Bose–Hubbard model on the nbo net at filling 1

Each site of the infinite nbo net (the face and edge centres of a cubic lattice, with square-planar bonds) holds any number of bosons, n = b†b. A site has 4 neighbours.
H = −Σ_⟨ij⟩ K_ij + Σ u_i, with K_ij = b_i†b_j + h.c. and u = (3/2)n(n − 1).
Bound e, the lowest energy per site at mean density ⟨n⟩ = 1.

Bounds and percentage ranges are rounded outwards (lower ends down, upper ends up). Gaps and other percentages come from the printed numbers.

Anderson's bound writes H as a sum of overlapping cluster Hamiltonians h, each at least its lowest level. A chemical potential handles the density: replacing u by v = u + 1.3n shifts e by 1.3. Each h conserves N = Σ n, so small N can be diagonalized (levels at or near the minimum are rounded down, to certified floors). For the tail of large N, h is bounded by a sum of one-site floors, since ±K_ij ≤ n_i + n_j.
A bond has h = −K₁₂ + ¼(v₁ + v₂). On |1, 1⟩, |2, 0⟩ (symmetrized) it is [0.65, −2; −2, 1.4]. For N = 0…4 the lowest levels are 0, −0.675, −1.0099, −0.987, −0.602. For whole n the floor is 0.375n² − 1.05n ≥ 0.7n − 2 on each end, so h ≥ 0.7N − 4, which is at least −0.5 from N = 5 on. So e ≥ −1.3 + 2 × (−1.0099) ≥ −3.320.

For the star of bonds around a site, let h be 0.59u + 0.75n at the centre, plus the mean of 0.41u + 1.15n − 2K over its 4 neighbours. For N = 0…10 the lowest levels are 0, −0.508, −0.82, −1.01, −1.1004, −1.1012, −1.017, −0.851, −0.604, −0.279, 0.125. For whole n the floor is 0.885n² − 2.135n ≥ 0.41n − 1.66 on the centre and 0.15375n² − 0.36625n ≥ 0.41n − 0.945 on each of 4 tips, so h ≥ 0.41N − 5.44, which is at least −0.93 from N = 11 on. The stars add up to H with u replaced by u + 1.9n, so e ≥ −1.9 − 1.1012 ≥ −3.002.

Trial states bound e from above. The best Gutzwiller product of one-site states that was found has probabilities P(0), P(1), … ≈ 0.282, 0.476, 0.205, 0.034, 0.003, <0.001, … with |⟨b⟩| = 0.97. From its unrounded amplitudes, on-site energy 0.976 and hopping −3.793 give e ≤ −2.817. Products of clusters of 2 sites, holding 1/4 of the bonds, give −2.825. Those of 4 sites, holding 3/8 of the bonds, give −2.830.

In the table, a cluster's bonds first have equal weights within a class, each with its share of its ends. Then each u, n and bond gets its own weight. The chemical potential is optimized for every entry. Sectors up to the listed N are certified one by one, on symmetric states, which hold the lowest level by Perron–Frobenius. A double star is a bond and every bond that touches it. Gaps from the reweighted bounds to −2.830 are relative to T = 3.79, the size of the hopping energy in the cluster product.
clusters | sites | N ≤ | states in the largest sector | e ≥ (equal) | e ≥ (reweighted) | gap | seconds
bonds | 2 | 24 | 13 | −3.320 | −3.320 | 13% | 0.07
stars | 5 | 13 | 194 | −3.005 | −3.002 | 4.5% | 0.2
hexagons | 6 | 15 | 1353 | −3.006 | −3.006 | 4.6% | 0.2
double stars | 8 | 19 | 20449 | −2.958 | −2.945 | 3.0% | 4

Once averaged over the lattice's symmetries, a state has the same ⟨n⟩, ⟨u⟩ and ⟨K⟩ throughout each class, and reweighting exploits that. The optimum of the equally weighted double stars has these uncertified averages:
part | averages | its best share of the class's u or K
α: 2 sites of degree 4 | ⟨n⟩ = 1.00, ⟨u⟩ = 0.897 | 0.70
β: 6 sites of degree 1 | ⟨n⟩ = 1.00, ⟨u⟩ = 0.831 | 0.30
1 bond α–α | ⟨K⟩ = 1.85 | 0.30
6 bonds α–β | ⟨K⟩ = 1.92 | 0.70
After reweighting, ⟨u⟩ = 0.881 on sites and ⟨K⟩ = 1.91 on bonds. Leaving the weights of n, of u or of the bonds unoptimized gives −2.945, −2.952 or −2.956. With all weights free, also making equivalent sites agree on every P(n) up to n = 4 adds nothing visible. At the reweighted optimum (−2.945) the 8-site cluster has N = 8, and P(n) ≈ 0.263, 0.503, 0.206, 0.027, 0.001, <0.001, … on a site of degree 4, against 0.279, 0.480, 0.205, 0.033, 0.003, <0.001, … in the cluster product. Thus −2.945 ≤ e ≤ −2.830, and the Gutzwiller bound is too high by 0.34% to 3.4% of T.

With the hopping scaled by s, using reweighted stars:
s | e ≥ | Gutzwiller e ≤ | its largest |⟨b⟩|
1/4 | −0.315 | −0.201 | 0.80
1/2 | −1.129 | −0.983 | 0.93
3/4 | −2.049 | −1.880 | 0.96
5/4 | −3.970 | −3.773 | 0.98
3/2 | −4.948 | −4.740 | 0.99
2 | −6.917 | −6.695 | 0.99
As e is concave in s, the true hopping energy at s = 1 is at least (−6.917 + 2.83)/1 = −4.087 and at most (−2.83 + 1.129)/0.5 = −3.402.